Stretching zero-point energy of fluoro(dichloromethyl)silane

Consider the 7 bonds of fluoro(dichloromethyl)silane (SMILES F[SiH2]C(Cl)Cl), with the dihedral H–C–Si–F near 60°, leaving out all other motion: 1 is Si–F (1.626 Å, a = 1.76 Å⁻¹); 2 is C–Si (1.901 Å, a = 1.49 Å⁻¹); 3 is C–Cl (1.809 Å, a = 1.7 Å⁻¹); 4 is C–Cl (1.796 Å, a = 1.71 Å⁻¹); 5 is Si–H (1.483 Å, a = 1.46 Å⁻¹); 6 is Si–H (1.480 Å, a = 1.46 Å⁻¹); 7 is C–H (1.097 Å, a = 1.97 Å⁻¹). With Δrᵢ a bond's extension and aᵢ its Morse parameter, let xᵢ = aᵢΔrᵢ ∈ ℝ, pᵢ = −i∂/∂xᵢ and yᵢ = 1 − exp(−xᵢ). Wilson's kinetic matrix and B3LYP/def2-SVP force constants, rounded and without couplings under 0.4%, give symmetric matrices g and f. In cm⁻¹, H = p·gp + y·fy, with

p·gp = 4.62p₁² + 4.46p₂² + 5.45p₃² + 5.52p₄² + 36.9(p₅² + p₆²) + 70.4p₇² − (p₁p₂ + p₁p₆ + p₅p₆) − 0.96p₁p₅ − 2p₂p₃ − 2.5p₂p₄ − 0.84(p₂p₅ + p₂p₆) − 3.4p₂p₇ − 3.1p₃p₄ − 2.7(p₃p₇ + p₄p₇),
y·fy = 44100y₁² + 32000y₂² + 25400y₃² + 26400y₄² + 35100y₅² + 35700y₆² + 35000y₇² + 1600y₁y₂ + 560y₁y₃ + 550y₁y₄ + 1100y₁y₅ + 1000y₁y₆ + 1900(y₂y₃ + y₂y₄) + 470y₂y₅ + 340y₂y₆ + 630y₂y₇ + 8000y₃y₄ + 250y₃y₅ + 660y₃y₇ + 810y₄y₇ + 490y₅y₆.

Bound its lowest eigenvalue E. All claims are about this model, not about experiment.

Bounds, including any figure marked "at least", are rounded outwards (lower ones down, upper ones up); within lower bounds, ε and d·η/2 are rounded up, and the bonds' energies down. The percentages below come from the printed numbers.

Uncoupled, each bond would be a Morse oscillator with energy √(gᵢᵢfᵢᵢ) − gᵢᵢ/4, in all 450.223 + 376.668 + 370.699 + 380.363 + 1128.839 + 1138.525 + 1552.113 = 5397.430. Since |2gᵢⱼpᵢpⱼ| ≤ ε(gᵢᵢpᵢ² + gⱼⱼpⱼ²) for ε = |gᵢⱼ|/√(gᵢᵢgⱼⱼ), and likewise for f, paying for the cross terms leaves the shares (0.813, 0.272, 0.445, 0.396, 0.916, 0.914, 0.766) of the gᵢᵢ and (0.933, 0.887, 0.785, 0.789, 0.966, 0.974, 0.964) of the fᵢᵢ. So E ≥ 392.18 + 185.25 + 219.29 + 212.83 + 1062.09 + 1074.49 + 1335.39 = 4481.52, and with one quantum in bond 2 the next level is at least 4850.22.

Completing a square with any vector field F(x) gives p·gp ≥ div F − F·g⁻¹F. Take F = N(y − η) for a matrix N with diagonal d, so that div F = Σdᵢ(1 − yᵢ), and put η = f⁻¹d/2. What remains is a quadratic form, and

E ≥ tr N − d·η/2 whenever f − Nᵀg⁻¹N ⪰ 0.

For N = diag(405.9, 208.2, 254.4, 251.9, 1111.3, 1118.3, 1454.1) that matrix has the pivots 7780, 19800, 10400, 11000, 1330, 1240, 6.75, and E ≥ 4804.1 − 34.45. The choice N = √(gf) makes the matrix vanish. Its trace is half the sum of the harmonic frequencies 561.0, 779.6, 825.3, 912.8, 2273.0, 2298.0, 3139.4, which before their rounding is at least 5394.56. It has d = (449.91, 366.39, 357.74, 366.28, 1137.83, 1147.52, 1568.90) and η = (0.00456, 0.00486, 0.00557, 0.00553, 0.0160, 0.0159, 0.0223), whose unrounded values give d·η/2 ≤ 39.58.

From above, take the product of exp(−bᵢ(1 − mᵢ)xᵢ + bᵢyᵢ), with b = (97.7, 84.7, 68.27, 69.16, 30.84, 31.1, 22.3) and means ⟨y⟩ = m = (0.00457, 0.00502, 0.00581, 0.00578, 0.016, 0.0159, 0.0223). Its energy is 2679.34 (kinetic) + 2679.36 (variances) + 39.95 (m·fm). Ritz's method multiplies it by polynomials in y. Each distance below is to the best opposite bound, 5354.98 or 5355.11, relative to the anharmonic correction 39.58.

method | bound | distance | time
N diagonal | ≥ 4769.65 | 1480% | 30 ms
N on bonds that meet (31 entries) | ≥ 5351.9 | 8.1% | 60 ms
N full (49 entries) | ≥ 5354.98 | 0.33% | 30 ms
degree 0 (1 function) | ≤ 5398.7 | 110% | 50 ms
degree 2 (36 functions) | ≤ 5358.1 | 7.9% | 60 ms
degree 4 (330 functions) | ≤ 5355.33 | 0.88% | 70 ms
degree 6 (1716 functions) | ≤ 5355.13 | 0.38% | 100 ms
degree 8 (6435 functions) | ≤ 5355.11 | 0.33% | 400 ms

Temple's inequality cannot start, since 4850.22 is 505 below the trial energy. So 5354.98 ≤ E ≤ 5355.11 for fluoro(dichloromethyl)silane, and the uncoupled value is too high by at least 42.

Forcing some entries of N to zero, and maximizing its trace again, shows what the 5 kinds of pair with the largest |NᵢⱼNⱼᵢ| are worth; the loss is the fall in the lower bound. Couplings are relative to the geometric mean of the diagonal, and the correlation of the y's is the Ritz state's.

pairs | bonds | in g | in f | correlation | loss
(2,4) | C–Si, C–Cl | −0.252 | 0.033 | −0.151 | 93
(2,3) | C–Si, C–Cl | −0.203 | 0.033 | −0.127 | 75
(3,4) | C–Cl, C–Cl | −0.283 | 0.154 | −0.229 | 57
(2,7) | C–Si, C–H | −0.096 | 0.009 | −0.043 | 60
(1,2) | Si–F, C–Si | −0.110 | 0.021 | −0.067 | 32

For other masses, recalculate the full N, and the Ritz value at degree 8 with b and m adapted to the new g. A deuteron on bond 5 makes g₅₅ = 19.09 and 5039.44 ≤ E ≤ 5039.57. A deuteron on bond 6 makes g₆₆ = 19.09 and 5036.72 ≤ E ≤ 5036.86. A deuteron on bond 7 makes g₇₇ = 37.97 and 4942.45 ≤ E ≤ 4942.60. In this model deuterium therefore prefers bond 7 (C–H), by at least 94 cm⁻¹.

Gaps and ratios use the printed bounds unless stated. Intermediate decimals and uncertified values are each rounded from full precision. The final lower bound is that of the full N, kept to eight decimals.